Ground-space overlaps and the gap of a 5-state chain with a matrix-product ground state

On an infinite chain with the states |0⟩, |1⟩, |2⟩, |3⟩, |4⟩, Ω has amplitudes ⋯A(s₁)A(s₂)⋯, where
A(0) = [[0,1,0], [0,0,2], [2,0,0]]
A(1) = [[0,0,1], [−1,0,0], [0,1,0]]
A(2) = [[0,0,1], [1,0,0], [0,−1,0]]
A(3) = [[1,0,0], [0,−1,0], [0,0,1]]
A(4) = [[1,0,0], [0,−2,0], [0,0,−1]]
In H = Σhᵢ, each h projects 2 adjacent sites on the kernel of their density matrix in Ω. Bound the bulk gap Δ.

All bounds are rounded outwards (lower ones down, upper ones up). Percentages come from the printed bounds.

The entries of A(s₁)A(s₂) give the 2-site states that occur in Ω:
(1,1): −|01⟩ + |02⟩ + 2|10⟩ + 2|20⟩ + |33⟩ + |34⟩ + |43⟩ + |44⟩
(1,2): −|03⟩ − 2|04⟩ + |11⟩ − |12⟩ + |21⟩ − |22⟩ + |30⟩ + |40⟩
(1,3): 2|00⟩ + |13⟩ − |14⟩ + |23⟩ − |24⟩ + |31⟩ + |32⟩ + |41⟩ + |42⟩
(2,1): 4|00⟩ − |13⟩ − |14⟩ + |23⟩ + |24⟩ + |31⟩ − |32⟩ + 2|41⟩ − 2|42⟩
(2,2): 2|01⟩ − 2|02⟩ − |10⟩ + |20⟩ + |33⟩ + 2|34⟩ + 2|43⟩ + 4|44⟩
(2,3): 2|03⟩ − 2|04⟩ − |11⟩ − |12⟩ + |21⟩ + |22⟩ − 2|30⟩ − 4|40⟩
(3,1): 2|03⟩ + 2|04⟩ − |11⟩ + |12⟩ + |21⟩ − |22⟩ + 2|30⟩ − 2|40⟩
(3,2): 2|00⟩ − |13⟩ − 2|14⟩ + |23⟩ + 2|24⟩ + |31⟩ − |32⟩ − |41⟩ + |42⟩
(3,3): 2|01⟩ + 2|02⟩ + 2|10⟩ − 2|20⟩ + |33⟩ − |34⟩ − |43⟩ + |44⟩
They span 9 of 25 dimensions. Products of length 2 span all 3×3 matrices and 3 sites have exactly 9 zero-energy states. So on any longer stretch those differ only by their end indices, and Ω is the infinite chain's only one.

Lower bounds. Let εₘ be the least nonzero level of m consecutive terms with open ends. Terms more than 1 apart commute, so their products are ≥ 0, and ‖h‖ ≤ 1. Squaring the block and adding its translates, as Knabe did, then gives Δ ≥ (mεₘ − 1)/(m − 1), which no length below makes positive. A semidefinite program also finds a γ for which H² − γH splits into positive m-term pieces and positive distant products, so Δ ≥ γ.
m | largest matrix | εₘ ≥ | unknowns in the program | γ | seconds
2 | 42 | 0.1238 | 51 | fails (≈ −0.36) | 0.08
3 | 209 | 0.1056 | 2301 | 0.0684 | 6

The transfer map E(X) = ΣA(s)XA(s)ᵀ is [[2,1,2], [2,5,4], [4,2,2]] on X₁₁,X₂₂,X₃₃ and [[−3,2,0], [−2,1,4], [2,0,0]] on X₁₂,X₂₃,X₃₁ (likewise transposed). From (x + 1)(x − 2)(x − 8)(x³ + 2x² + x − 16)² = 0 its top eigenvalue is λ = 8, with left eigenvector L = diag(1, 1, 1) and right R = diag(5, 14, 8). The next in modulus is 2.901e^(±0.73πi), so the correlation length is 0.986.

Inner products of n-site ground states are entries of Eⁿ, here block by block:
E²: [[14,11,12], [30,35,32], [20,18,20]]; [[5,−4,8], [12,−3,4], [−6,4,0]]
E³: [[98,93,96], [258,269,264], [156,150,152]]; [[9,6,−16], [−22,21,−12], [10,−8,16]]
They fix δ = ‖G_XY G_YZ − G_XYZ‖, where G projects on the zero-energy states of adjacent stretches X, Y, Z. Following Fannes, Nachtergaele and Werner, cover the chain by blocks XY of m terms, s = |X| = |Z| sites apart. Each is at least εₘ(1 − G), and those projectors add up to an operator with gap at least 1 − 2δ. Averaging over the s placements gives Δ ≥ (s/m)εₘ(1 − 2δ):
2+1+2 sites: δ ≤ 0.751, no bound
2+2+2 sites: δ ≤ 0.339, Δ ≥ (2/3)·0.1056·0.322 ≥ 0.0226
Nachtergaele's martingale method instead sorts an excitation by the leftmost site Z at which it leaves the ground space. If YZ has n sites and m terms, X is infinite and δ√n < 1, then Δ ≥ εₘ(1 − δ√n)²/m:
∞+2+1 sites: δ ≤ 0.37, δ√3 ≤ 0.641, Δ ≥ 0.1238·0.359²/2 ≥ 0.00797
∞+3+1 sites: δ ≤ 0.103, δ√4 ≤ 0.206, Δ ≥ 0.1056·0.794²/3 ≥ 0.0221

One site has density matrix [[66,0,0,0,0], [0,27,−11,0,0], [0,−11,27,0,0], [0,0,0,27,25], [0,0,0,25,69]]/216. A single mode Σₓe^(ikx)(Oₓ − ⟨O⟩)Ω is orthogonal to Ω, so Δ is at most its energy f/S, where f and S are the Fourier sums over all x of ⟨O₀†HOₓ⟩ and of the connected Cₓ = ⟨O₀†Oₓ⟩. Cₓ and S come from unrounded values. The 9 best distinct bounds from the |s⟩⟨t|, with k the best multiple of π/2 or π/3 for each O:
O | ⟨O⟩ | C₀, C₁, C₂ | f | k | S | Δ ≤
|0⟩⟨1| | 0 | 1/8, −1/288, −31/2304 | 0.10165 + 0.015521 cos k | 2π/3 | 0.16325 | 0.576
|0⟩⟨2| | 0 | 1/8, −25/864, 7/2304 | 0.10165 − 0.014180 cos k | π | 0.18319 | 0.633
|0⟩⟨3| | 0 | 1/8, −13/864, −25/2304 | 0.101 − 0.0142 cos k | 2π/3 | 0.164 | 0.660
|0⟩⟨4| | 0 | 23/72, 1/108, −13/1152 | 0.2424 + 0.02236 cos k | 2π/3 | 0.3378 | 0.685
|4⟩⟨0| | 0 | 11/36, 1/108, −13/1152 | 0.273 + 0.0323 cos k | 2π/3 | 0.324 | 0.793
|4⟩⟨1| | 0 | 1/8, 5/864, −7/2304 | 0.11174 + 0.0071404 cos k | π/2 | 0.13159 | 0.850
|4⟩⟨2| | 0 | 1/8, 5/864, −43/6912 | 0.11174 + 0.018695 cos k | 2π/3 | 0.13226 | 0.775
|4⟩⟨3| | 25/216 | 0.112, 0.0265, 0.000927 | 0.107 + 0.0356 cos k | 0 | 0.169 | 0.844
|4⟩⟨4| | 23/72 | 0.217, 91/2592, 0.00776 | 0.2520 + 0.04016 cos k | 0 | 0.3086 | 0.947
Optimizing a plane wave of one tensor that replaces the A's on 1, 2, 3 sites (36, 180, 900 parameters, 10 s) gives Δ ≤ 0.123, 0.106, 0.105 at k = 5π/6, 41π/48, 41π/48.

So 0.0684 ≤ Δ ≤ 0.105, a width of 35% of the upper bound. Overlapping blocks reach 22% of the upper bound, and the martingale method 21%.